Raising a lower bound a few operators at a time: 4 electrons in 3 orbitals of Cu(CN)₂⁻, with one electron removed

Cu(CN)₂⁻, bent to 120°. Bond lengths in Å: Cu–C4 1.83; C4–N5 1.17. We keep 4 electrons in 3 localized RHF/def2-SVP orbitals, and freeze the other 52. Filled in the mean field: 1 = σ(Cu–C4), 2 = π(C4–N5). Empty: 3 = π*(C4–N5).

Let a_p and b_p remove an up and a down electron from orbital p, and E_pq = a_p†a_q + b_p†b_q. Then H = Σ h_pq E_pq + ½ Σ (pq|rs) (E_pq E_rs − δ_qr E_ps) is defined by these rounded integrals, with h_pq = h_qp and (pq|rs) = (qp|rs) = (rs|pq). Any others are set to zero. That can drop small repulsion integrals, apart from their mean field, which we add to h. With that and the rounding, this H is only a model of the active space. Energies are in millihartree.
h11 = −1727, h22 = −1505, h33 = −1205, h12 = 1, h13 = −2, h23 = −140
(11|11) = 604, (11|22) = 374, (11|33) = 444, (22|22) = 520, (22|33) = 513, (33|33) = 547
(12|12) = 23, (13|13) = 51, (23|23) = 146
(11|13) = 2, (11|23) = 111, (22|12) = −3, (22|23) = −49, (33|12) = −4, (33|13) = −3, (33|23) = −11
(12|13) = 33, (13|23) = −4

Here we take one electron away, and keep the same orbitals and geometry.

E₀ is the lowest energy of this finite-basis H for N↑ = 2 up and N↓ = 1 down electrons. Write u_p = a_p†a_p and d_p = b_p†b_p for the occupations. ⟨H⟩ is linear in the moments, the expectation values of normal-ordered products, which make up the reduced density matrices (RDMs). As H is real, we can take the state to be real, so that a product and its adjoint have the same moment. Minimizing ⟨H⟩ over all values of the moments that meet a chosen set of necessary conditions is a semidefinite program, and gives a lower bound (the variational 2-RDM method, or bootstrap).

The N-representability conditions that we impose are:
- Sum rules: ⟨(N↑ − 2)X⟩ = ⟨(N↓ − 1)X⟩ = 0, where X is 1, a_p†a_q or b_p†b_q.
- Products of occupations have the moments of some probability distribution over determinants. Any other moment has the box bounds ±0.5.
- The square O†O has ⟨O†O⟩ ≥ 0 for every real combination O of the operators in a chosen basis, so that their moment matrix ⟨A†B⟩ is positive semidefinite. It has a block for each way of changing N↑ and N↓: a†a (with b†b and 1), a†b, b†a, aa, ba, bb, a†a†, a†b†, b†b†, a, b, a† and b†. Complete blocks give the P (pair), Q (hole pair) and G (particle–hole) conditions.

This H is small enough to diagonalize, so we do that first. To make a trial state, we take the main kets of the exact lowest state, and optimize and round their amplitudes. This trial state, which we don't normalize, gives an upper bound. In its kets, pq creates the singlet pair a_p†b_q† + a_q†b_p†, pp creates a_p†b_p†, and a lone p creates a_p†.
ψ = 500|11 2⟩ − 62|11 3⟩ + 29|22 3⟩ − 29|33 2⟩
Its energy is U ≈ −3640.888, and its correlation energy, counted from the determinant of its most occupied natural orbitals, is 5.1. The orbitals hold 1.99, 0.99 and 0.02 electrons. By the gap we mean U minus the lower bound, and by a gain or loss a rise or fall of the lower bound. We also solve with complete blocks beforehand, and use that bound and E₀ to judge our progress and decide when to stop.

We start with an empty basis. The bound is then −4718.

At each step we look for single operators or small groups that would rule out the current minimizer, and shortlist them, mainly by cheap estimates that use ψ. We try each candidate by solving again, and keep the one that raises the bound most per operator. Those that we show or work through are picked afterwards: the winner, and a sample that favours large gains and violations. Choices are made before rounding, and ties or very near ties are broken arbitrarily. Gains, losses and computed bounds follow from the rounded gaps, so a very small gain or loss shows as zero. Moments, matrix entries, weights and other diagnostics are each rounded from unrounded values, so they can disagree in the last digits, or show as zero when small. Numbers are computed in floating point unless they are called proved. Proved bounds are rounded outwards, and the windows between them come from the printed numbers, as do percentages. By the minimizer we mean the optimal moments, taken near their analytic centre if they aren't unique.

The dual solution is a certificate: it writes ⟨H⟩ as the bound plus nonnegative terms, such as weighted squares. A term's slack is its value in ψ, so the slacks add up to the gap and show where the bound, or ψ, falls short. In a tight certificate, an operator's square can therefore have a large weight only if the operator nearly annihilates ψ. A certificate's split into squares isn't unique, so squares that we quote in different places can come from different splits.

Step 1. The gap is 1077. We try 22 candidates, and show 8.
(a) The minimizer has ⟨a1†a2⟩ = 0.5 (0.00 in ψ; coefficient 2 in ⟨H⟩, counting every term with this moment) and ⟨d1a1†a2⟩ = −0.5 (0.00 in ψ; coefficient 0 in ⟨H⟩). For A = a1†b1†, B = a2†b1† and C = a1†b3†,
⟨A†A⟩ = 1 − ⟨u1⟩ − ⟨d1⟩ + ⟨u1d1⟩ = 0
⟨A†B⟩ = −⟨a1†a2⟩ + ⟨d1a1†a2⟩ = −1, ⟨B†B⟩ = 1 − ⟨u2⟩ − ⟨d1⟩ + ⟨u2d1⟩ = 0
⟨A†C⟩ = −⟨b1†b3⟩ + ⟨u1b1†b3⟩ = −0.75, ⟨B†C⟩ = ⟨a1†b3†b1a2⟩ = −0.5, ⟨C†C⟩ = 1 − ⟨u1⟩ − ⟨d3⟩ + ⟨u1d3⟩ = 0
So O = A + 0.9B + 0.8C has ⟨O†O⟩ = −3.7, against 0.01 in ψ.
Adding a1†b1†, a1†b3† and a2†b1† would constrain ⟨a1†b3†b1a2⟩ and ⟨d1a1†a2⟩, whose box-bound terms have slack 33 + 2 = 35. They gain 40.
(b) The minimizer has ⟨a2†b3†b2a3⟩ = −0.5 (0.00 in ψ; coefficient 292 in ⟨H⟩), ⟨u3⟩ = 0, ⟨d3⟩ = 0, ⟨u2u3⟩ = 0 and ⟨d2d3⟩ = 0. For O = a2†a3 + b2†b3,
⟨O†O⟩ = [⟨u3⟩ − ⟨u2u3⟩] + [⟨d3⟩ − ⟨d2d3⟩] + 2⟨a2†b3†b2a3⟩ = 0.00 + 0.00 − 1.00 = −1.00, against 0.02 in ψ.
Adding a2†a3 and b2†b3 would constrain ⟨a2†b3†b2a3⟩, whose box-bound term has slack 146. They gain 146.
(c) The minimizer has ⟨a2†b2†b3a3⟩ = −0.5 (0.00 in ψ; coefficient 292 in ⟨H⟩), ⟨u2d2⟩ = 0 and ⟨u3d3⟩ = 0. For O = b2a2 + b3a3,
⟨O†O⟩ = ⟨u2d2⟩ + ⟨u3d3⟩ + 2⟨a2†b2†b3a3⟩ = 0.00 + 0.00 − 1.00 = −1.00, against 0.01 in ψ.
Adding b2a2 and b3a3 would constrain ⟨a2†b2†b3a3⟩, whose box-bound term has slack 146. They gain 146.
Gains from other candidates: u3 and b2†b3 → 81; a2†b2 and a3†b3 → 146; a2†b3 and a3†b2 → 146; a1†b1†, a2†b1† and a3†b1† → 154; a2†b2† and a2†b3† → 41.
We keep a2†a3 and b2†b3. Since a2†a3 takes an electron from the nearly empty π*(C4–N5), it nearly annihilates ψ, and its square averages to only 0.015 there. The new certificate has a2†a3 in the square of a2†a3 + 0.79 b2†b3, with weight 184, and its cross terms with a2†a3 supply all of the coefficient 292 of ⟨a2†b3†b2a3⟩ in ⟨H⟩.

Step 2. The gap is 931. We try 23 candidates, and show 11.
Terms with most slack, taking at most one from each block: 292(0.5 + ⟨a2†b2†b3a3⟩) has 146; 238(0.5 − ⟨u2b2†b3⟩) has 118; 162(0.5 − ⟨u3b2†b3⟩) has 80.
(a) The minimizer has ⟨d2a2†a3⟩ = 0.5 (0.00 in ψ; coefficient −98 in ⟨H⟩), ⟨u3⟩ = 0, ⟨d2⟩ = 0 and ⟨u2u3⟩ = 0. For O = a2†a3 − d2,
⟨O†O⟩ = [⟨u3⟩ − ⟨u2u3⟩] + ⟨d2⟩ − 2⟨d2a2†a3⟩ = 0.00 + 0.00 − 1.00 = −1.00, against 0.02 in ψ.
Adding d2 would constrain ⟨d2a2†a3⟩, whose box-bound term has slack 64. It gains 192.
(b) The minimizer has ⟨a2†a3⟩ = 0.5 (−0.12 in ψ; coefficient −280 in ⟨H⟩) and ⟨a1†a2⟩ = 0.5 (0.00 in ψ; coefficient 2 in ⟨H⟩). For A = a1†b1†, B = a2†b1† and C = a3†b1†,
⟨A†A⟩ = 1 − ⟨u1⟩ − ⟨d1⟩ + ⟨u1d1⟩ = 0
⟨A†B⟩ = −⟨a1†a2⟩ + ⟨d1a1†a2⟩ = −1, ⟨B†B⟩ = 1 − ⟨u2⟩ − ⟨d1⟩ + ⟨u2d1⟩ = 0
⟨A†C⟩ = −⟨a1†a3⟩ + ⟨d1a1†a3⟩ = −1, ⟨B†C⟩ = −⟨a2†a3⟩ + ⟨d1a2†a3⟩ = −1, ⟨C†C⟩ = 1 − ⟨u3⟩ − ⟨d1⟩ + ⟨u3d1⟩ = 0
So O = A + B + C has ⟨O†O⟩ = −6.0, against 0.01 in ψ.
Adding a1†b1†, a2†b1† and a3†b1† would constrain ⟨d1a2†a3⟩, ⟨a2†a3⟩, ⟨d1a1†a2⟩ and ⟨d1a1†a3⟩, whose box-bound terms have slack 72 + 29 + 2 + 1 = 104. They gain 154.
(c) The minimizer has ⟨a2†b2†b3a3⟩ = −0.5 (0.00 in ψ; coefficient 292 in ⟨H⟩), ⟨u2⟩ = 1, ⟨d3⟩ = 0 and ⟨d2d3⟩ = 0. For O = b2†b3 + 0.4 a3†a2,
⟨O†O⟩ = [⟨d3⟩ − ⟨d2d3⟩] + 0.16[⟨u2⟩ − ⟨u2u3⟩] + 0.8⟨a2†b2†b3a3⟩ = 0.00 + 0.16 − 0.40 = −0.24, against 0.16 in ψ.
Adding a3†a2 would constrain ⟨a2†b2†b3a3⟩, whose box-bound term has slack 146. It gains 104.
Gains from other candidates: a1†a3 → 6; u2 → 160; b3†b1 → 4; b3†b2 → 146; a2†b3 and a3†b2 → 146; b2a2 and b3a2 → 119; b2a2 and b3a3 → 146; a2†b1† and a3†b1† → 146.
We keep d2, which counts the down electrons in π(C4–N5). The operator d2 − b2†b3 takes an electron from the combination of orbitals φ2 − φ3 (where φ_p is orbital p), which holds only 0.000 down electrons. So its square averages to 0 in ψ, against 0.0033 for d2 alone. The new certificate has d2 in the square of b2†b3 − 0.7 d2 + 0.69 a2†a3, with weight 233.

In tables, O combines the new operators, and perhaps some already in the basis, so that its square has a negative average at the minimizer.

Step 3. The gap is 739. We try 22 candidates, and show 8.
The off-diagonal moments that lower the minimizer's energy most, relative to ψ, are ⟨a2†b2†b3a3⟩ = −0.5 (0.00 in ψ; coefficient 292 in ⟨H⟩), ⟨u1b2†b3⟩ = −0.5 (0.00 in ψ; coefficient 222 in ⟨H⟩) and ⟨d1a2†a3⟩ = −0.5 (−0.12 in ψ; coefficient 222 in ⟨H⟩).
The minimizer has ⟨b1†b2⟩ = 0.25 (0.00 in ψ; coefficient 2 in ⟨H⟩), ⟨b1†b3⟩ = 0.25 (0.00 in ψ; coefficient −4 in ⟨H⟩), ⟨d1⟩ = 1, ⟨d2⟩ = 0, ⟨d3⟩ = 0, ⟨d1d2⟩ = 0, ⟨d2d3⟩ = 0, ⟨b2†b3⟩ = 0 and ⟨d2b1†b3⟩ = 0. For O = d2 + b2†b3 − 0.4 b2†b1,
⟨O†O⟩ = ⟨d2⟩ + [⟨d3⟩ − ⟨d2d3⟩] + 0.16[⟨d1⟩ − ⟨d1d2⟩] + 2⟨b2†b3⟩ − 0.8⟨b1†b2⟩ − 0.8[⟨b1†b3⟩ − ⟨d2b1†b3⟩] = 0.00 + 0.00 + 0.16 + 0.00 − 0.20 − 0.20 = −0.24, against 0.17 in ψ.
Adding b2†b1 gains 3.
Other candidates:
add | O | ⟨O†O⟩ | in ψ | gain
a1†a3 | a1†a3 + a2†a3 | −1.0 | 0.02 | 8
a2†a1 | a2†a1 − d2 | −1.0 | 0.02 | 2
a3†a2 | b2†b3 + 0.4 a3†a2 | −0.24 | 0.16 | 104
b1†b3 | a2†a3 − b1†b3 | −1.0 | 0.02 | 4
b3†b2 | a2†a3 + b3†b2 | −1.0 | 0.02 | 146
a1†b1†, a2†b1†, a3†b1† | a1†b1† + 0.8 a2†b1† + 0.8 a3†b1† | −3.8 | 0.01 | 81
a1†b2†, a1†b3† | a1†b2† + a1†b3† | −1.0 | 0 | 122
We keep b3†b2, which moves an electron from π(C4–N5) to π*(C4–N5). The new certificate has b3†b2 in the square of a2†a3 + 0.45 b3†b2 + 0.44 b2†b3 − 0.34 d2, with weight 322, and its cross terms with b3†b2 supply all of the coefficient 292 of ⟨a2†b2†b3a3⟩ in ⟨H⟩.

Step 4. The gap is 593. We try 23 candidates, and show 11.
Terms with most slack: 244(0.5 + ⟨u1b2†b3⟩) has 122; 146(0.5 − ⟨d3a2†a3⟩) has 73; 102(0.5 + ⟨a1†b3†b1a3⟩) has 51.
(a) The minimizer has ⟨a1†a2⟩ = 0.5 (0.00 in ψ; coefficient 2 in ⟨H⟩) and ⟨d1a1†a2⟩ = −0.5 (0.00 in ψ; coefficient 0 in ⟨H⟩). For A = a1†b1†, B = a2†b1† and C = a1†b3†,
⟨A†A⟩ = 1 − ⟨u1⟩ − ⟨d1⟩ + ⟨u1d1⟩ = 0
⟨A†B⟩ = −⟨a1†a2⟩ + ⟨d1a1†a2⟩ = −1, ⟨B†B⟩ = 1 − ⟨u2⟩ − ⟨d1⟩ + ⟨u2d1⟩ = 0
⟨A†C⟩ = −⟨b1†b3⟩ + ⟨u1b1†b3⟩ = −0.75, ⟨B†C⟩ = ⟨a1†b3†b1a2⟩ = −0.5, ⟨C†C⟩ = 1 − ⟨u1⟩ − ⟨d3⟩ + ⟨u1d3⟩ = 0
So O = A + 0.9B + 0.8C has ⟨O†O⟩ = −3.7, against 0.01 in ψ.
Adding a1†b1†, a1†b3† and a2†b1† would constrain ⟨a1†b3†b1a2⟩, ⟨d1a1†a2⟩, ⟨u1b1†b3⟩ and ⟨a1†a2⟩, whose box-bound terms have slack 33 + 2 + 1 + 1 = 37. They gain 40.
(b) The minimizer has ⟨a1†a2⟩ = 0.5 (0.00 in ψ; coefficient 2 in ⟨H⟩) and ⟨a1†a3⟩ = 0.5 (0.00 in ψ; coefficient −4 in ⟨H⟩). For A = a1†b1†, B = a2†b1† and C = a3†b1†,
⟨A†A⟩ = 1 − ⟨u1⟩ − ⟨d1⟩ + ⟨u1d1⟩ = 0
⟨A†B⟩ = −⟨a1†a2⟩ + ⟨d1a1†a2⟩ = −1, ⟨B†B⟩ = 1 − ⟨u2⟩ − ⟨d1⟩ + ⟨u2d1⟩ = 0
⟨A†C⟩ = −⟨a1†a3⟩ + ⟨d1a1†a3⟩ = −1, ⟨B†C⟩ = −⟨a2†a3⟩ + ⟨d1a2†a3⟩ = −0.5, ⟨C†C⟩ = 1 − ⟨u3⟩ − ⟨d1⟩ + ⟨u3d1⟩ = 0
So O = A + 0.8B + 0.8C has ⟨O†O⟩ = −3.8, against 0.01 in ψ.
Adding a1†b1†, a2†b1† and a3†b1† would constrain ⟨d1a2†a3⟩, ⟨d1a1†a2⟩, ⟨d1a1†a3⟩, ⟨a1†a3⟩ and ⟨a1†a2⟩, whose box-bound terms have slack 37 + 2 + 1 + 1 + 1 = 42. They gain 42.
(c) The minimizer has ⟨u1b2†b3⟩ = −0.5 (0.00 in ψ; coefficient 222 in ⟨H⟩), ⟨u1⟩ = 1, ⟨d3⟩ = 0 and ⟨d2d3⟩ = 0. For O = b2†b3 + 0.4 u1,
⟨O†O⟩ = [⟨d3⟩ − ⟨d2d3⟩] + 0.16⟨u1⟩ + 0.8⟨u1b2†b3⟩ = 0.00 + 0.16 − 0.40 = −0.24, against 0.16 in ψ.
Adding u1 would constrain ⟨u1b2†b3⟩, whose box-bound term has slack 122. It gains 108.
Gains from other candidates: a1†a3 → 12; d1 → 43; d3 → 73; a1†b2 and a1†b3 → 122; b1†a2 and b1†a3 → 34; b3a1 and b1a3 → 51; b3a2 and b3a3 → 73; a1†b2† and a1†b3† → 122.
We keep u1, which counts the up electrons in σ(Cu–C4).

Step 5. The gap is 485. We try 22 candidates, and show 10.
(a) The minimizer has ⟨d1a2†a3⟩ = −0.5 (−0.12 in ψ; coefficient 222 in ⟨H⟩), ⟨u1⟩ = 1, ⟨u3⟩ = 0.01, ⟨d1⟩ = 0.93, ⟨u1d1⟩ = 0.93, ⟨u2u3⟩ = 0 and ⟨u1a2†a3⟩ = 0.02. For O = a2†a3 + 0.8 d1 − 0.5 u1,
⟨O†O⟩ = [⟨u3⟩ − ⟨u2u3⟩] + 0.64⟨d1⟩ + 0.25⟨u1⟩ + 1.6⟨d1a2†a3⟩ − ⟨u1a2†a3⟩ − 0.8⟨u1d1⟩ = 0.01 + 0.60 + 0.25 − 0.80 − 0.02 − 0.74 = −0.70, against 0.032 in ψ.
Adding d1 would constrain ⟨d1a2†a3⟩, whose box-bound term has slack 11. It gains 130.
(b) The minimizer has ⟨a1†b3†b1a3⟩ = −0.5 (0.00 in ψ; coefficient 102 in ⟨H⟩), ⟨d3⟩ = 0.02, ⟨u1d3⟩ = 0.02 and ⟨u3d1⟩ = 0. For O = a1†b3† + 0.9 a3†b1†,
⟨O†O⟩ = [1 − ⟨u1⟩ − ⟨d3⟩ + ⟨u1d3⟩] + 0.81[1 − ⟨u3⟩ − ⟨d1⟩ + ⟨u3d1⟩] + 1.8⟨a1†b3†b1a3⟩ = 0.00 + 0.05 − 0.90 = −0.85, against 0.003 in ψ.
Adding a1†b3† and a3†b1† would constrain ⟨a1†b3†b1a3⟩, whose box-bound term has slack 51. They gain 51.
(c) The minimizer has ⟨u3a1†a2⟩ = 0.5 (0.00 in ψ; coefficient 0 in ⟨H⟩) and ⟨u1u3⟩ = 0.01. For O = a1†a3 + a2†a3,
⟨O†O⟩ = [⟨u3⟩ − ⟨u1u3⟩] + [⟨u3⟩ − ⟨u2u3⟩] − 2⟨u3a1†a2⟩ = 0.00 + 0.01 − 1.00 = −0.99, against 0.02 in ψ.
Adding a1†a3 would constrain ⟨a1†b3†b2a3⟩, ⟨a1†b2†b3a3⟩, ⟨a1†a3⟩, ⟨u3a1†a2⟩ and ⟨d2a1†a3⟩, whose box-bound terms have slack 4 + 4 + 1 + 1 + 1 = 11. It gains 12.
Gains from other candidates: the constant → 14; u2 → 45; u3 → 28; d3 → 121; a1†b1 and a3†b3 → 51; a2†b3 and a3†b3 → 119; b3a2 and b3a3 → 119.
We keep d1, which counts the down electrons in σ(Cu–C4). To see why d1 and u1 go together, note that d1|11 2⟩ = u1|11 2⟩. So this ket of ψ is annihilated by d1 − u1. Its square averages to 0 in ψ, against 1.0 for d1 alone. The new certificate has d1 in the square of d1 − 0.94 u1 + 0.79 d2 − 0.66 b2†b3 + …, with weight 241.

Step 6. The gap is 355. We try 22 candidates, and show 12.
Terms with most slack: 102(0.5 + ⟨a1†b3†b1a3⟩) has 51; 102(0.5 + ⟨a1†b1†b3a3⟩) has 45; 66(0.5 + ⟨a1†b3†b1a2⟩) has 33.
(a) The minimizer has ⟨d2a1†a2⟩ = 0.5 (0.00 in ψ; coefficient −6 in ⟨H⟩), ⟨u2⟩ = 0.98, ⟨d2⟩ = 0.02 and ⟨u1u2⟩ = 0.98. For O = a1†a2 − d2,
⟨O†O⟩ = [⟨u2⟩ − ⟨u1u2⟩] + ⟨d2⟩ − 2⟨d2a1†a2⟩ = 0.00 + 0.02 − 1.00 = −0.98, against 0.01 in ψ.
Adding a1†a2 would constrain ⟨d1a1†a2⟩, ⟨d2a1†a2⟩ and ⟨a1†a2⟩, whose box-bound terms have slack 2 + 1 + 1 = 4. It gains 6.
(b) The minimizer has ⟨u2b2†b3⟩ = 0.5 (0.00 in ψ; coefficient −98 in ⟨H⟩), ⟨d1⟩ = 0.98, ⟨d3⟩ = 0, ⟨u2d1⟩ = 0.98, ⟨d2d3⟩ = 0 and ⟨d1b2†b3⟩ = 0. For O = b2†b3 − 0.8 u2 + 0.5 d1,
⟨O†O⟩ = [⟨d3⟩ − ⟨d2d3⟩] + 0.64⟨u2⟩ + 0.25⟨d1⟩ − 1.6⟨u2b2†b3⟩ + ⟨d1b2†b3⟩ − 0.8⟨u2d1⟩ = 0.00 + 0.63 + 0.25 − 0.80 + 0.00 − 0.78 = −0.70, against 0.094 in ψ.
Adding u2 would constrain ⟨u2b2†b3⟩, whose box-bound term has slack 10. It gains 38.
(c) The minimizer has ⟨u1b1†b2⟩ = −0.5 (0.00 in ψ; coefficient 0 in ⟨H⟩), ⟨b1†b2⟩ = 0.25 (0.00 in ψ; coefficient 2 in ⟨H⟩), ⟨u1⟩ = 1, ⟨u1d1⟩ = 0.98 and ⟨d1d2⟩ = 0. For O = b1†b2 + 0.8 u1 − 0.7 d1,
⟨O†O⟩ = [⟨d2⟩ − ⟨d1d2⟩] + 0.64⟨u1⟩ + 0.49⟨d1⟩ + 1.6⟨u1b1†b2⟩ − 1.4⟨b1†b2⟩ − 1.12⟨u1d1⟩ = 0.02 + 0.64 + 0.48 − 0.80 − 0.35 − 1.10 = −1.11, against 0.01 in ψ.
Adding b1†b2 would constrain ⟨u1b1†b2⟩, whose box-bound term has slack 1. It gains 5.
Gains from other candidates: a1†a3 → 17; a3†a1 → 9; u3 → 38; b2†b1 → 6; b3†b1 → 7; a1†b1 and a3†b3 → 51; b3a1 and b1a3 → 51; a1†b3† and a2†b1† → 33; a1†b3† and a3†b1† → 51.
We keep u2, which counts the up electrons in π(C4–N5).

Step 7. The gap is 317. We try 22 candidates, and show 9.
(a) The minimizer has ⟨d2a1†a3⟩ = 0.5 (0.00 in ψ; coefficient 0 in ⟨H⟩), ⟨a1†b2†b3a3⟩ = 0.5 (0.00 in ψ; coefficient −8 in ⟨H⟩), ⟨u1⟩ = 1, ⟨d2⟩ = 0.01, ⟨d3⟩ = 0.00, ⟨u1u3⟩ = 0.02, ⟨d2d3⟩ = 0 and ⟨b2†b3⟩ = 0.00. For O = d2 + b2†b3 − 0.7 a3†a1,
⟨O†O⟩ = ⟨d2⟩ + [⟨d3⟩ − ⟨d2d3⟩] + 0.49[⟨u1⟩ − ⟨u1u3⟩] + 2⟨b2†b3⟩ − 1.4⟨d2a1†a3⟩ − 1.4⟨a1†b2†b3a3⟩ = 0.01 + 0.00 + 0.48 + 0.00 − 0.70 − 0.70 = −0.91, against 0.49 in ψ.
Adding a3†a1 would constrain ⟨a1†b3†b2a3⟩, ⟨a1†b2†b3a3⟩, ⟨d1a1†a3⟩, ⟨u2a1†a3⟩ and ⟨d2a1†a3⟩, whose box-bound terms have slack 4 + 4 + 1 + 1 + 1 = 11. It gains 14.
(b) The minimizer has ⟨a1†b3†b1a3⟩ = −0.5 (0.00 in ψ; coefficient 102 in ⟨H⟩), ⟨d1⟩ = 0.99, ⟨u1d1⟩ = 0.99 and ⟨u3d3⟩ = 0.00. For O = a1†b1 − a3†b3,
⟨O†O⟩ = [⟨d1⟩ − ⟨u1d1⟩] + [⟨d3⟩ − ⟨u3d3⟩] + 2⟨a1†b3†b1a3⟩ = 0.00 + 0.00 − 1.00 = −1.00, against 0 in ψ.
Adding a1†b1 and a3†b3 would constrain ⟨a1†b3†b1a3⟩, whose box-bound term has slack 51. They gain 51.
(c) The minimizer has ⟨u3⟩ = 0.02, ⟨u1d3⟩ = 0.00 and ⟨u3d1⟩ = 0.01. For O = a1†b3† + a3†b1†,
⟨O†O⟩ = [1 − ⟨u1⟩ − ⟨d3⟩ + ⟨u1d3⟩] + [1 − ⟨u3⟩ − ⟨d1⟩ + ⟨u3d1⟩] + 2⟨a1†b3†b1a3⟩ = 0.00 + 0.00 − 1.00 = −1.00, against less than 0.01 in ψ.
Adding a1†b3† and a3†b1† would constrain ⟨a1†b3†b1a3⟩, whose box-bound term has slack 51. They gain 51.
Gains from other candidates: a1†a3 → 17; b1†b3 → 10; b3†b1 → 8; b1†a1 and b3†a3 → 47; b3a1 and b1a3 → 51; a1†b1†, a1†b2† and a3†b1† → 41.
We keep a1†b1 and a3†b3.

Step 8. The gap is 265.5. We try 24 candidates, and show 9.
Off the diagonal, the energy is lowered most by ⟨a1†b1†b3a3⟩ = −0.5 (−0.06 in ψ; coefficient 102 in ⟨H⟩), ⟨a1†b3†b1a2⟩ = −0.5 (0.00 in ψ; coefficient 66 in ⟨H⟩) and ⟨a1†b2†b1a3⟩ = −0.5 (0.00 in ψ; coefficient 66 in ⟨H⟩).
add | O | ⟨O†O⟩ | in ψ | gain
a1†a3 | a1†a3 − 0.7 d2 − 0.7 b2†b3 | −1.4 | 0.01 | 17.0
b1†b2 | b1†b2 + 0.7 u1 − 0.7 u2 | −1.4 | 0.01 | 6.1
a1†b2 | a1†b1 − a1†b2 | −1.5 | <0.01 | 7.5
a1†b3 | a1†b1 − a1†b3 | −1.5 | <0.01 | 8.0
a3†b2 | a1†b1 − a3†b2 | −1.0 | 0 | 33.0
a2†b3 | a1†b1 − a2†b3 | −1.0 | 0 | 33.0
b1†a1, b2†a3 | b1†a1 − b2†a3 | −1.0 | 0.02 | 32.4
a1†b2†, a3†b1† | a1†b2† + a3†b1† | −1.0 | <0.01 | 33.0
a1†b3†, a2†b1† | a1†b3† + a2†b1† | −1.0 | <0.01 | 32.9
We keep a3†b2, which moves an electron from π(C4–N5) to π*(C4–N5) and flips its spin.

Step 9. The gap is 232.5. We try 22 candidates.
Slack in each block or other part of the certificate, leaving out any that rounds to zero: box bounds 227, determinants 5, a†a 1.
As a check, we then solve for each operator not yet in block a†a, with these gains: the constant → 0.0; a1†a2 → 6.0; a1†a3 → 17.0; a2†a1 → 5.9; a3†a1 → 13.7; a3†a2 → 0.1; u3 → 0.0; b1†b2 → 6.1; b1†b3 → 10.0; b2†b1 → 6.9; b3†b1 → 7.7; d3 → 0.0.
And for each not yet in block a†b: a1†b2 → 9.5; a1†b3 → 12.0; a2†b1 → 7.0; a2†b2 → 23.0; a2†b3 → 33.1; a3†b1 → 3.4.
The best of these is also the best of our candidates. We keep a2†b3, which moves an electron from π*(C4–N5) to π(C4–N5) and flips its spin. Since a2†b3 takes an electron from the nearly empty π*(C4–N5), it nearly annihilates ψ, and its square averages to about 0 there. The new certificate has a2†b3 in the square of a2†b3 + 0.96 a3†b3 − 0.75 a3†b2 − 0.27 a1†b1, with weight 121, and its cross terms with a2†b3 supply all of the coefficient 66 of ⟨a1†b3†b1a2⟩ in ⟨H⟩.

Step 10. The gap is 199.4. We try 22 candidates, and show 9.
Terms with most slack: 102(0.5 + ⟨a1†b1†b3a3⟩) has 45; 66(0.5 + ⟨a1†b1†b3a2⟩) has 33.
(a) The minimizer has ⟨a1†b1†b3a3⟩ = −0.5 (−0.06 in ψ; coefficient 102 in ⟨H⟩), ⟨u1⟩ = 1, ⟨u3⟩ = 0.01, ⟨d1⟩ = 1.00, ⟨d3⟩ = 0.00, ⟨u1d1⟩ = 1.00 and ⟨u3d3⟩ = 0.00. For O = a1†b1† + 0.4 a3†b3†,
⟨O†O⟩ = [1 − ⟨u1⟩ − ⟨d1⟩ + ⟨u1d1⟩] + 0.16[1 − ⟨u3⟩ − ⟨d3⟩ + ⟨u3d3⟩] + 0.8⟨a1†b1†b3a3⟩ = 0.00 + 0.16 − 0.40 = −0.24, against 0.12 in ψ.
Adding a1†b1† and a3†b3† would constrain ⟨a1†b1†b3a3⟩, whose box-bound term has slack 45. They gain 47.2.
(b) The minimizer has ⟨a1†b3†b2a3⟩ = 0.5 (0.00 in ψ; coefficient −8 in ⟨H⟩), ⟨a1†b2†b3a3⟩ = 0.5 (0.00 in ψ; coefficient −8 in ⟨H⟩), ⟨d2⟩ = 0.00, ⟨u1u3⟩ = 0.01 and ⟨d2d3⟩ = 0. For O = a1†a3 − 0.7 b2†b3 − 0.7 b3†b2,
⟨O†O⟩ = [⟨u3⟩ − ⟨u1u3⟩] + 0.49[⟨d3⟩ − ⟨d2d3⟩] + 0.49[⟨d2⟩ − ⟨d2d3⟩] − 1.4⟨a1†b3†b2a3⟩ − 1.4⟨a1†b2†b3a3⟩ = 0.00 + 0.00 + 0.00 − 0.70 − 0.70 = −1.40, against 0.01 in ψ.
Adding a1†a3 would constrain ⟨a1†b3†b2a3⟩, ⟨a1†b2†b3a3⟩, ⟨d1a1†a3⟩, ⟨a1†a3⟩ and 3 more, whose box-bound terms have slack 4 + 4 + 1 + 1 + 2 = 12. It gains 17.0.
(c) The minimizer has ⟨d1a1†a2⟩ = −0.5 (0.00 in ψ; coefficient 0 in ⟨H⟩) and ⟨u2d1⟩ = 0.99. For O = a1†b1 − a2†b1,
⟨O†O⟩ = [⟨d1⟩ − ⟨u1d1⟩] + [⟨d1⟩ − ⟨u2d1⟩] + 2⟨d1a1†a2⟩ = 0.00 + 0.01 − 1.00 = −0.99, against 0.02 in ψ.
Adding a2†b1 would constrain ⟨a2†b3†b1a3⟩, ⟨d1a1†a2⟩ and ⟨u2b1†b3⟩, whose box-bound terms have slack 4 + 2 + 1 = 7. It gains 8.0.
Gains from other candidates: b1†b3 → 10.0; b2†b1 → 7.0; a1†b3 → 15.0; a2†b2 → 23.0; b1†a3 and b3†a1 → 35.5; b1a1 and b3a3 → 43.3.
We keep a1†b1† and a3†b3†. Note that a1†b1†|33 2⟩ = a3†b3†|11 2⟩. These kets have amplitudes −29 and 500 in ψ, so they cancel in a1†b1† + 0.058 a3†b3†. Its square averages to 0.0033 in ψ, against 0.0066 for a1†b1† alone. The new certificate has a3†b3† in the square of a1†b1† + 0.07 a3†b3†, with weight 691, and its cross terms with a3†b3† supply all of the coefficient 102 of ⟨a1†b1†b3a3⟩ in ⟨H⟩.

Step 11. The gap is 152.2. We try 29 candidates, and show 7.
(a) The minimizer has ⟨a1†b1†b2a3⟩ = −0.5 (−0.06 in ψ; coefficient 66 in ⟨H⟩), ⟨u1⟩ = 0.99, ⟨u3⟩ = 0.02, ⟨d1⟩ = 0.99, ⟨d2⟩ = 0.01, ⟨u1d1⟩ = 0.99 and ⟨u3d2⟩ = 0.01. For O = a1†b1† + 0.4 a3†b2†,
⟨O†O⟩ = [1 − ⟨u1⟩ − ⟨d1⟩ + ⟨u1d1⟩] + 0.16[1 − ⟨u3⟩ − ⟨d2⟩ + ⟨u3d2⟩] + 0.8⟨a1†b1†b2a3⟩ = 0.01 + 0.16 − 0.40 = −0.23, against 0.12 in ψ.
Adding a3†b2† would constrain ⟨a1†b1†b2a3⟩, whose box-bound term has slack 29. It gains 31.5.
(b) The minimizer has ⟨a1†b1†b3a2⟩ = −0.5 (−0.01 in ψ; coefficient 66 in ⟨H⟩), ⟨u2⟩ = 0.99, ⟨d3⟩ = 0.00 and ⟨u2d3⟩ = 0.00. For O = a1†b1† + a2†b3†,
⟨O†O⟩ = [1 − ⟨u1⟩ − ⟨d1⟩ + ⟨u1d1⟩] + [1 − ⟨u2⟩ − ⟨d3⟩ + ⟨u2d3⟩] + 2⟨a1†b1†b3a2⟩ = 0.01 + 0.01 − 1.00 = −0.98, against 0.01 in ψ.
Adding a2†b3† would constrain ⟨a1†b1†b3a2⟩, whose box-bound term has slack 33. It gains 32.6.
Gains from other candidates: a1†a3 → 17.0; a1†b3 → 15.0; a2†b2 → 23.0; b1a1 and b3a2 → 28.5; a1†b3† → 3.0.
We keep a2†b3†, which puts a pair into π(C4–N5) and π*(C4–N5). Note that a2†b3†|11 3⟩ = −a3†b3†|11 2⟩. These kets have amplitudes −62 and 500 in ψ, so they cancel in a2†b3† − 0.12 a3†b3†. Its square averages to 0.00002 in ψ, against 0.015 for a2†b3† alone. The new certificate has a2†b3† in the square of a2†b3† + 0.27 a1†b1† − 0.1 a3†b3†, with weight 124, and its cross terms with a2†b3† supply all of the coefficient 66 of ⟨a1†b1†b3a2⟩ in ⟨H⟩.

Step 12. The gap is 119.6. We try 28 candidates, and show 10.
Slack by part: box bounds 116, a†a 1, a†b† 3.
Off the diagonal, the energy is lowered most by ⟨a1†b1†b2a3⟩ = −0.5 (−0.06 in ψ; coefficient 66 in ⟨H⟩), ⟨a1†b2†b1a2⟩ = −0.5 (0.00 in ψ; coefficient 46 in ⟨H⟩), ⟨a1†b1†b2a2⟩ = −0.5 (−0.01 in ψ; coefficient 46 in ⟨H⟩) and ⟨d3a1†a2⟩ = 0.5 (0.00 in ψ; coefficient −8 in ⟨H⟩).
add | O | ⟨O†O⟩ | in ψ | gain
a1†a3 | a1†a3 − 0.7 u1 + 0.7 d1 | −1.4 | 0.01 | 16.9
b1†b2 | b1†b2 + 0.7 u1 − 0.7 u2 | −1.4 | 0.01 | 6.1
b1†b3 | a2†a3 − b1†b3 | −1.0 | 0.02 | 9.9
a1†b3 | a1†b1 − a1†b3 | −1.5 | <0.01 | 15.0
a2†b2 | a1†b1 − a2†b2 | −1.0 | 0 | 23.1
b1a1, b2a3 | b2a3 + 0.4 b1a1 | −0.23 | 0.12 | 23.5
a1†b2†, a2†b1† | a1†b1† + 0.9 a2†b1† + 0.8 a1†b2† | −3.7 | 0.01 | 38.8
a2†b1† | a1†b1† + a2†b1† | −2.0 | 0.01 | 8.3
a2†b2† | a1†b1† + a2†b2† | −1.0 | 0.01 | 23.0
a3†b2† | a1†b1† + 0.4 a3†b2† | −0.24 | 0.12 | 31.5
We keep a3†b2†, which puts a pair into π(C4–N5) and π*(C4–N5). Note that a1†b1†|22 3⟩ = −a3†b2†|11 2⟩. These kets have amplitudes 29 and 500 in ψ, so they cancel in a1†b1† + 0.058 a3†b2†. Its square averages to 0.0033 in ψ, against 0.0066 for a1†b1† alone. The new certificate has a3†b2† in the square of a1†b1† + 0.07 a3†b3† + 0.05 a2†b3† + 0.05 a3†b2†, with weight 716, and its cross terms with a3†b2† supply all of the coefficient 66 of ⟨a1†b1†b2a3⟩ in ⟨H⟩.

Step 13. The gap is 88.1. We try 27 candidates.
Terms with most slack: 46(0.5 + ⟨a1†b2†b1a2⟩) has 23; 46(0.5 + ⟨a1†b1†b2a2⟩) has 23.
Off the diagonal, the energy is lowered most by ⟨a1†b2†b1a2⟩ = −0.5 (0.00 in ψ; coefficient 46 in ⟨H⟩), ⟨a1†b1†b2a2⟩ = −0.5 (−0.01 in ψ; coefficient 46 in ⟨H⟩) and ⟨d3a1†a2⟩ = 0.5 (0.00 in ψ; coefficient −8 in ⟨H⟩).
As a check, we then solve for each operator not yet in block a†a, with these gains: the constant → 0.2; a1†a2 → 6.0; a1†a3 → 16.9; a2†a1 → 5.9; a3†a1 → 13.1; a3†a2 → 0.2; u3 → 0.2; b1†b2 → 6.0; b1†b3 → 9.9; b2†b1 → 6.1; b3†b1 → 7.4; d3 → 0.2.
And for each not yet in block a†b: a1†b2 → 9.5; a1†b3 → 15.0; a2†b1 → 8.0; a2†b2 → 23.1; a3†b1 → 7.0.
And for each not yet in block a†b†: a1†b2† → 7.3; a1†b3† → 6.2; a2†b1† → 8.4; a2†b2† → 22.8; a3†b1† → 9.1.
The best of these is also the best of our candidates. We keep a2†b2, which flips the spin in π(C4–N5).

Step 14. The gap is 65.0. We try 26 candidates, and show 8.
Terms with most slack: 46(0.5 + ⟨a1†b1†b2a2⟩) has 23.
Off the diagonal, the energy is lowered most by ⟨a1†b1†b2a2⟩ = −0.5 (−0.01 in ψ; coefficient 46 in ⟨H⟩), ⟨d3a1†a2⟩ = 0.5 (0.00 in ψ; coefficient −8 in ⟨H⟩) and ⟨a1†b3†b2a3⟩ = 0.5 (0.00 in ψ; coefficient −8 in ⟨H⟩).
add | O | ⟨O†O⟩ | in ψ | gain
a1†a3 | a1†a3 − 0.7 u1 + 0.7 d1 | −1.4 | 0.01 | 16.9
a3†a1 | b2†b3 + b3†b2 − 0.7 a3†a1 | −0.91 | 0.49 | 13.1
a1†b3 | a1†b1 − a1†b3 | −1.5 | <0.01 | 15.0
a3†b1 | a1†b1 − a2†b3 − 0.7 a3†b1 | −0.92 | 0.48 | 7.1
b1†a2, b2†a1 | b1†a2 − 0.4 b2†a1 | −0.23 | 0.16 | 15.3
b1a1, b2a2 | b2a2 + 0.4 b1a1 | −0.23 | 0.16 | 15.4
a1†b2† | a1†b1† + a1†b2† | −1.5 | 0.01 | 7.2
a2†b2† | a1†b1† + a2†b2† | −1.0 | 0.01 | 22.8
We keep a2†b2†, which puts a pair into π(C4–N5). Note that a2†b2†|11 3⟩ = −a3†b2†|11 2⟩. These kets have amplitudes −62 and 500 in ψ, so they cancel in a2†b2† − 0.12 a3†b2†. Its square averages to 0.00002 in ψ, against 0.015 for a2†b2† alone. The new certificate has a2†b2† in the square of a2†b3† − 0.55 a2†b2† − 0.14 a1†b1† + 0.06 a3†b2† + …, with weight 307, and its cross terms with a2†b2† supply all of the coefficient 46 of ⟨a1†b1†b2a2⟩ in ⟨H⟩.

Step 15. The gap is 42.2. We try 26 candidates, and show 10.
Off the diagonal, the energy is lowered most by ⟨d3a1†a2⟩ = 0.5 (0.00 in ψ; coefficient −8 in ⟨H⟩), ⟨a1†b3†b2a3⟩ = 0.5 (0.00 in ψ; coefficient −8 in ⟨H⟩) and ⟨a1†b2†b3a3⟩ = 0.5 (0.00 in ψ; coefficient −8 in ⟨H⟩).
add | O | ⟨O†O⟩ | in ψ | gain
a1†a3 | a1†a3 − 0.7 u1 + 0.7 d1 | −1.4 | 0.01 | 16.9
a2†a1 | a2†a1 − d2 | −1.0 | 0.02 | 5.9
a3†a1 | b2†b3 + b3†b2 − 0.7 a3†a1 | −0.91 | 0.49 | 13.2
b1†b2 | b1†b2 + 0.7 u1 − 0.7 u2 | −1.4 | 0.01 | 6.2
a1†b3 | a1†b1 − a1†b3 | −1.5 | <0.01 | 15.0
a2†b1 | a1†b1 − a2†b1 | −1.0 | 0.02 | 8.5
b2a1, b3a1, b3a3 | b3a3 − 0.7 b2a1 − 0.7 b3a1 | −1.4 | <0.01 | 9.0
a1†b3† | a1†b1† + a1†b3† | −1.5 | 0.01 | 6.3
a1†b3†, a2†b1†, a3†b1† | a1†b1† + 0.6 a2†b1† + 0.6 a3†b1† + 0.5 a1†b3† | −3.1 | 0.01 | 27.5
a3†b1† | a1†b1† + a3†b1† | −2.0 | 0.01 | 9.3
We keep a1†a3, which moves an electron from π*(C4–N5) to σ(Cu–C4).

Step 16. The gap is 25.25. We try 24 candidates, and show 7.
Off the diagonal, the energy is lowered most by ⟨d3a1†a2⟩ = 0.5 (0.00 in ψ; coefficient −8 in ⟨H⟩), ⟨a2†b3†b1a3⟩ = 0.5 (0.00 in ψ; coefficient −8 in ⟨H⟩) and ⟨a2†b1†b3a3⟩ = 0.5 (0.00 in ψ; coefficient −8 in ⟨H⟩).
add | O | ⟨O†O⟩ | in ψ | gain
b1†b3 | a2†a3 − b1†b3 | −1.0 | 0.02 | 9.95
a1†b3 | a1†b1 − a1†b3 | −1.5 | <0.01 | 4.07
a3†b1 | a2†b3 + 0.4 a3†b1 | −0.24 | 0.16 | 5.36
b3a2, b1a3, b3a3 | b1a3 − 0.7 b3a2 − 0.7 b3a3 | −1.4 | 0.02 | 7.95
a1†b3† | a1†b1† + a1†b3† | −1.5 | 0.01 | 4.01
a2†b1† | a1†b1† + a2†b1† | −1.0 | 0.01 | 8.15
a3†b1† | a2†b3† − a3†b1† | −1.0 | 0.02 | 5.27
We keep b1†b3, which moves an electron from π*(C4–N5) to σ(Cu–C4).

Steps 17 to 19, showing only what we keep:
step | gap | add | O | ⟨O†O⟩ | in ψ | gain
17 | 15.30 | a2†b1† | a1†b1† + a2†b1† | −1.0 | 0.01 | 7.25
18 | 8.05 | b1†b2 | b1†b2 − 0.8 d1 + 0.6 u1 | −0.75 | 0.043 | 5.72
19 | 2.332 | a2†a1 | a2†a1 + d2 | −1.0 | 0.02 | 1.448

With 22 operators added, the bound is −3641.772 and the gap is 0.884. We stop here to keep the program small.

Gains from completing one block: a†a → 0.855; a†b → 0.855; b†a → 0.363; aa → 0.000; ba → 0.855; bb → 0.000; a†a† → 0.000; a†b† → 0.779; b†b† → 0.000.
Completing every block, which gives all of P, Q and G, would leave a gap of 0.029. Adding the T1 and T2 conditions as well, ⟨O†O + OO†⟩ ≥ 0 for every cubic O, would leave 0.029.

For a proof in whole numbers, we take the conditions that we chose, and leave out operators or split blocks wherever that loses little. We then search for whole numbers near their sum-of-squares certificate for 20⟨H⟩, by lattice reduction and simulated annealing. Each Gram matrix Z below is given by its lower triangle. It is positive semidefinite, since in Gaussian elimination every pivot is positive, and so Σ Z_AB ⟨A†B⟩ ≥ 0.

b2†b3: 4807
b1†b3: 299 3009
u1: 2752 100 1657
d2: −2449 −77 −1419 1266
d1: −1856 382 −1162 983 908
a2†a1: 0 1243 −37 20 199 567
b1†b2: 103 −583 80 −101 −192 −117 462
a2†a3: 996 −80 479 −499 −293 −62 0 366
b3†b2: 999 82 606 −517 −409 0 0 190 252
u2: −792 −482 −448 388 233 −179 72 −140 −176 199
a1†a3: −80 158 −100 60 100 77 −20 0 −80 0 109
Pivots: 4807, 2990, 80, 14, 7.4, 29, 4.2, 7.7, 2.8, 0.02, 0.73

a1†b1: 5007
a2†b3: −660 4038
a2†b2: −460 −3638 3720
a3†b2: −680 −2369 2633 1971
a3†b3: −862 2160 −1647 −907 1395
Pivots: 5007, 3951, 215, 13, 7.4

a1†b1†: 13471
a2†b3†: −583 4095
a2†b2†: 577 −2512 3205
a3†b3†: 1020 −573 361 146
a2†b1†: −119 542 −52 −80 123
a3†b2†: 660 277 −361 11 0 80
Pivots: 13471, 4070, 1660, 0.02, 1.2, 0.004

Sum rules: (N↑ − 2)(−124 a1†a3 + 2162 a2†a3 − 160 b1†b2 − 120 b1†b3 − 2276 b2†b3) + (N↓ − 1)(−160 a1†a2 − 120 a1†a3 + 5026 a2†a3 + 598 b1†b2 + 154 b1†b3 + 6484 b2†b3)
Subtract the averages of all these from 20⟨H⟩. For example, these coefficients of 20⟨H⟩ split as follows:
⟨a2†a3⟩: −5600 = −280 (a†a) + 1868 (a†b†) − 7188 (sum rules)
⟨b2†b3⟩: −5600 = −6064 (a†a) − 9090 (a†b) + 5002 (a†b†) + 4552 (sum rules)
⟨u1a2†a3⟩: 3120 = 958 (a†a) + 2162 (sum rules)
⟨a1†b1†b2a2⟩: 920 = −234 (a†a) + 1154 (a†b†)
⟨a1†b1†b3a2⟩: 1320 = 2486 (a†a) − 1166 (a†b†)
⟨a1†b1†b2a3⟩: 1320 = 1320 (a†b†)
⟨a1†b1†b3a3⟩: 2040 = 2040 (a†b†)
⟨u2b2†b3⟩: −1960 = −1936 (a†a) + 7276 (a†b) − 5024 (a†b†) − 2276 (sum rules)
⟨d1a2†a3⟩: 4440 = −586 (a†a) + 5026 (sum rules)
⟨u3b2†b3⟩: −440 = 1814 (a†b) + 22 (a†b†) − 2276 (sum rules)
The part of the remainder that has only occupations is −21120 − 23293⟨u1⟩ − 22876⟨u2⟩ − 24349⟨u3⟩ − 26861⟨d1⟩ − 34486⟨d2⟩ − 33108⟨d3⟩ + 8483⟨u1u2⟩ + 7969⟨u1u3⟩ + 5940⟨u1d1⟩ + 10318⟨u1d2⟩ + 8880⟨u1d3⟩ + 7706⟨u2u3⟩ + 6891⟨u2d1⟩ + 10139⟨u2d2⟩ + 10203⟨u2d3⟩ + 8880⟨u3d1⟩ + 12151⟨u3d2⟩ + 12189⟨u3d3⟩ + 5516⟨d1d2⟩ + 10869⟨d1d3⟩ + 12399⟨d2d3⟩.
Its lowest values on determinants are −72836 on u1u2d1, −72835 on u1u2d2, −72835 on u2u3d2, −72834 on u1u3d1, −72832 on u1u3d3 and −72831 on u1u2d3.
Every other moment cancels.
So E₀ ≥ −72836/20. The computed bound was −3641.772, so this shorter proof gives up 0.028.

With the trial state, we have proved −3641.800 ≤ E₀ ≤ −3640.888, a window of 0.912, or 18% of ψ's correlation energy. Our earlier diagonalization gave E₀ ≈ −3640.917, so the lower bound is off by 0.883 and the upper by 0.029.